Sturmian bounds for H₆⁵⁺ as a piece of the triangular lattice

Nuclei 1–6, each of charge 1, are fixed in the xy plane at (0,1), (2,1), (3,0), (5,0), (6,1) and (8,1), with x in units of 0.4 and y in units of 0.4√3. An electron in ℝ³, at distances r₁, …, r₆ from them, has H = −½Δ − 1/r₁ − … − 1/r₆ in atomic units. We enclose its ground energy E.

Bounds are rounded outwards (lower ones down, upper ones up), and the ratios Mv/v up for E's lower bound and down for its upper one. Gaps and percentages of −E come from the printed bounds.

The point group C₂v makes the sites within {1,6}, {2,5} and {3,4} equivalent. The table gives the distances Rᵢⱼ, the potential of the other charges Zⱼ, and ⟨H⟩ (rounded up) in each nucleus's own 1s orbital. Distances, overlaps and matrices are shown rounded, but used unrounded.
site | to 1 | to 2 | to 3 | to 4 | to 5 | to 6 | Σ Zⱼ/Rᵢⱼ | 1s energy
1 | 0 | 0.8 | 1.39 | 2.12 | 2.4 | 3.2 | 3.17 | −3.07
2 | 0.8 | 0 | 0.8 | 1.39 | 1.6 | 2.4 | 4.26 | −3.66
3 | 1.39 | 0.8 | 0 | 0.8 | 1.39 | 2.12 | 4.42 | −3.77
Site 3 gives E ≤ −3.77, and merging all 6 units of charge gives E ≥ −18.

In the inner product of −½Δ + k²/2, k/rᵢ = Σₙ Pᵢₙ/n, where Pᵢₙ projects on the n² Sturmians of shell n about site i (hydrogen orbitals, all with exponent k). So H ≥ −k²/2 exactly when K = Σ ZᵢPᵢₙ/n is at most k (Birman–Schwinger). Past shell N, replacing 1/n by 1/(N+1) raises K and gives a lower bound on E, while replacing it by 0 gives an upper bound. As Σₙ Pᵢₙ = 1, either leaves a finite matrix.

For N = 1, K ≤ 3 + ½Σ ZᵢPᵢ₁, and that sum's nonzero eigenvalues are those of Mᵢⱼ = S(Rᵢⱼ)Zⱼ, with the overlap S(R) = (1+kR)e^(−kR). For a positive v, the top one lies between the least and greatest (Mv)ᵢ/vᵢ (Collatz–Wielandt). At k = 3.8, S(0.8) = 0.193, S(1.39) = 0.032, S(1.6) = 0.016, S(2.12) = 0.0029, S(2.4) = 0.0011 and the rest are under 0.0005. Here are M, with its columns summed over equivalent sites, and a v:
M | 1,6 | 2,5 | 3,4 | v | Mv/v
1 | 1.000 | 0.194 | 0.035 | 1 | 1.230
2 | 0.194 | 1.016 | 0.226 | 1 | 1.437
3 | 0.035 | 0.226 | 1.193 | 1 | 1.455
So K ≤ 3 + 1.455/2 ≤ 3.8, and E ≥ −7.22.
For the upper bound, K ≥ Σ ZᵢPᵢ₁. At k = 2.18, S(0.8) = 0.480, S(1.39) = 0.196, S(1.6) = 0.137, S(2.12) = 0.056, S(2.4) = 0.033 and S(3.2) = 0.0074. Here are M, with its columns summed over equivalent sites, and a v:
M | 1,6 | 2,5 | 3,4 | v | Mv/v
1 | 1.007 | 0.513 | 0.252 | 4 | 2.217
2 | 0.513 | 1.137 | 0.676 | 6 | 2.267
3 | 0.252 | 0.676 | 1.480 | 7 | 2.202
So K reaches 2.202 ≥ 2.18, and E ≤ −2.3762.

More shells, with k tuned, give these bounds in interval arithmetic. Only functions invariant under C₂v are needed, as the ground state is positive.
N | functions | tail 6/(N+1) | lower | upper | gap/(−E) | time
1 | 3 | 3 | −6.90 | −2.43 | 94% | 20 ms
2 | 12 | 2 | −5.24 | −3.57 | 35% | 10 ms
3 | 30 | 3/2 | −4.90 | −4.26 | 13% | 10 ms
4 | 60 | 6/5 | −4.82 | −4.58 | 5.0% | 20 ms
6 | 168 | 6/7 | −4.783 | −4.738 | 0.94% | 40 ms
8 | 360 | 2/3 | −4.777 | −4.760 | 0.36% | 0.1 s
12 | 1092 | 6/13 | −4.7729 | −4.7683 | 0.096% | 1.0 s
14 | 1680 | 2/5 | −4.7723 | −4.7693 | 0.063% | 2.5 s
From N = 8 to 14 the gap falls like N^−3.1. The upper bound passes site 3's −3.77 by N = 3. An uncertified Ritz calculation in 294 Gaussians gives −4.7711.

A cut only misprices the weight beyond it. Here, uncertified, are the N = 14 trial state's weights ⟨Pᵢₙ⟩ in percent, the Gaussians' ⟨1/rᵢ⟩ = −∂E/∂Zᵢ, and the same derivative of the N = 2 lower bound.
site | n=1 | 2 | 3 | 4 | 5 | n>5 | ⟨1/rᵢ⟩ | at N=2
1 | 4.8 | 16.4 | 28.5 | 25.7 | 13.6 | 11.0 | 0.672 | 0.960
2 | 26.2 | 33.8 | 25.7 | 9.2 | 2.7 | 2.4 | 1.11 | 1.34
3 | 41.0 | 38.8 | 14.1 | 3.9 | 1.0 | 1.2 | 1.34 | 1.55
So ⟨−½Δ⟩ ≈ −4.771 + 2×0.672 + 2×1.11 + 2×1.34 ≈ 1.5. Cutting only some sites from 8 shells to 2 drops the lower bound from −4.777 to −5.052 for {1,6} (5.8% of −E), −4.852 for {2,5} (1.6%) and −4.812 for {3,4} (0.73%).

Taking one nucleus away, with the others fixed, releases its repulsion less the rise in E:
removed | N | new E | repulsion lost | net energy released
1 | 10 | [−4.1779, −4.1727] | [3.1733, 3.1734] | [2.5737, 2.5820]
2 | 10 | [−3.8721, −3.8646] | [4.2633, 4.2634] | [3.355, 3.367]
3 | 10 | [−3.6660, −3.6580] | [4.4158, 4.4159] | [3.301, 3.313]
Losing nucleus 2 provably releases most among these.